Lowest energy at 3/2 flux quanta per cell in a rectangular lattice with plane group pm

A spinless charge in the infinite plane has H = (−i∇ − A)² + V, with

V = −0.5 C₁ − 0.3 C₂ + 0.5 C₃
C₁ = cos y
C₂ = cos x cos y
C₃ = cos x sin y

The coordinates are the phases bᵢ·r of the cell's reciprocal basis, so ∇² = ∂x² + 2∂y², with energies in units of ħ²b₁²/2m. Reciprocal vectors G = (h, j) have integer entries, and |G|² = h² + 2j². Lengths are in units of 1/b₁. The field B = curl A is uniform, and B times the cell's area is 2π × 3/2. Bound the bottom E₀ of the spectrum.

Bounds are rounded outwards (lower ones down, upper ones up) unless marked ≈, and the factors exp(−X/2) and √(1 − exp(−X)) below are rounded up. Percentages come from the printed numbers.

The cell's area is 4π²/√2, so B ≈ 0.3376186, and without V the Landau levels are (2n + 1)B. Term by term V ≥ −(0.5×1 + 0.3×1 + 0.5×1) = −1.3, and subdividing the cell proves V ≥ v = −0.944. Hence E₀ ≥ B + v ≥ −0.607. By the diamagnetic inequality, E₀ is also at least its value with no field, which plane waves put above −0.090. To mix the two, let K = (−i∇ − A)² ≥ B and write H = 0.5K + (0.5K + V). The bracket is at least the bottom of −0.5∇² + V, which plane waves put above −0.175. So E₀ ≥ 0.5B − 0.175 ≥ −0.007, better than either.

Let P project on the lowest Landau level. It turns a wave exp(iG·r) into exp(−X/2) times a unitary, with X = |G|²/2B. These are the waves of V and V²:

wave | G² | sum of coefficients' sizes ≤ | X | exp(−X/2) ≤
C₁ | 2 | 1 | 2.96 | 0.228
C₂ | 3 | 1 | 4.44 | 0.109
C₃ | 3 | 1 | 4.44 | 0.109
C₄ = cos x | 1 | 1 | 1.481 | 0.477
C₅ = cos 2x | 4 | 1 | 5.92 | 0.052
C₆ = cos 2y | 8 | 1 | 11.8 | 0.003
C₇ = sin 2y | 8 | 1 | 11.8 | 0.003
C₈ = cos x cos 2y | 9 | 1 | 13.3 | 0.002
C₉ = cos x sin 2y | 9 | 1 | 13.3 | 0.002
C₁₀ = cos 2x cos 2y | 12 | 1 | 17.8 | 0.001
C₁₁ = cos 2x sin 2y | 12 | 1 | 17.8 | 0.001

So ‖PVP‖ ≤ 0.5×0.228 + 0.3×0.109 + 0.5×0.109 = 0.2012. Each wave leaks out of the level with amplitude √(1 − exp(−X)), so the squared coupling to higher levels is at most (0.5×0.974 + 0.3×0.995 + 0.5×0.995)² ≤ 1.647. It's also at most ‖PV²P‖, and
V² = 0.21 + 0.15 C₄ + 0.085 C₅ + 0.085 C₆ − 0.075 C₇ + 0.15 C₈ − 0.25 C₉ − 0.04 C₁₀ − 0.075 C₁₁
makes that at most 0.21 + 0.15×0.477 + 0.085×0.052 + 0.085×0.003 + 0.075×0.003 + 0.15×0.002 + 0.25×0.002 + 0.04×0.001 + 0.075×0.001 ≤ 0.288. The two blocks of H are at least B − 0.2012 ≥ 0.1364 and 3B + v ≥ 0.0688. The 2×2 matrix with that diagonal and squared coupling 0.288 gives E₀ ≥ −0.436, which is no improvement. From above, the level's Gaussian state damps each wave by exp(−X). Centred at (0, 0)π, where C₁ ≈ 1.00, C₂ ≈ 1.00 and C₃ ≈ 0, it gives E₀ ≤ 0.309.

The unitaries for (1, 0) and (0, 1) commute up to exp(±2πi × 2/3), so they reduce to 3×3 clock and shift matrices, times phases exp(iθ₁) and exp(iθ₂). Now let P keep N levels. At each θ, Ritz's method gives an upper bound. Any E < (2N + 1)B + v is a lower one if no eigenvalue falls below it on subtracting [PV²P − (PVP)²]/[(2N + 1)B + v − E] (Schur). The best state's energy is stationary in θ, so a grid of half-spacing δ misses it by at most ½Σ|V(G)|(|h| + |j|)²δ² ≈ 1.42δ², an allowance that the lower bounds include.

N | (2N + 1)B + v | E₀ ≥ | E₀ ≤ | width/(B − E₀) | allowance for θ | time
1 | 0.07 | −0.356 | 0.217 | 277% | 0.0048 | 0.2 s
2 | 0.74 | −0.056 | 0.209 | 128% | 0.0048 | 0.2 s
4 | 2.09 | 0.102 | 0.166 | 31% | 0.00053 | 0.8 s
8 | 4.80 | 0.1297 | 0.1339 | 2.0% | 5.9×10⁻⁵ | 2.1 s
20 | 12.90 | 0.130934 | 0.131002 | 0.033% | 5.9×10⁻⁵ | 6.3 s

So 0.130934 ≤ E₀ ≤ 0.131002, and the lattice lowers the energy by between 0.206616 and 0.206685. The lowest level's upper bound alone finds 58% of the proved 0.206616. At other fields:

flux quanta | B | E₀ | B − E₀
0 | 0 | [−0.090, −0.089] | [0.089, 0.090]
1 | 0.2251 | [0.064, 0.066] | [0.159, 0.162]
3/2 | 0.3376186 | [0.130934, 0.131002] | [0.206616, 0.206685]
4 | 0.9003 | [0.520, 0.521] | [0.379, 0.381]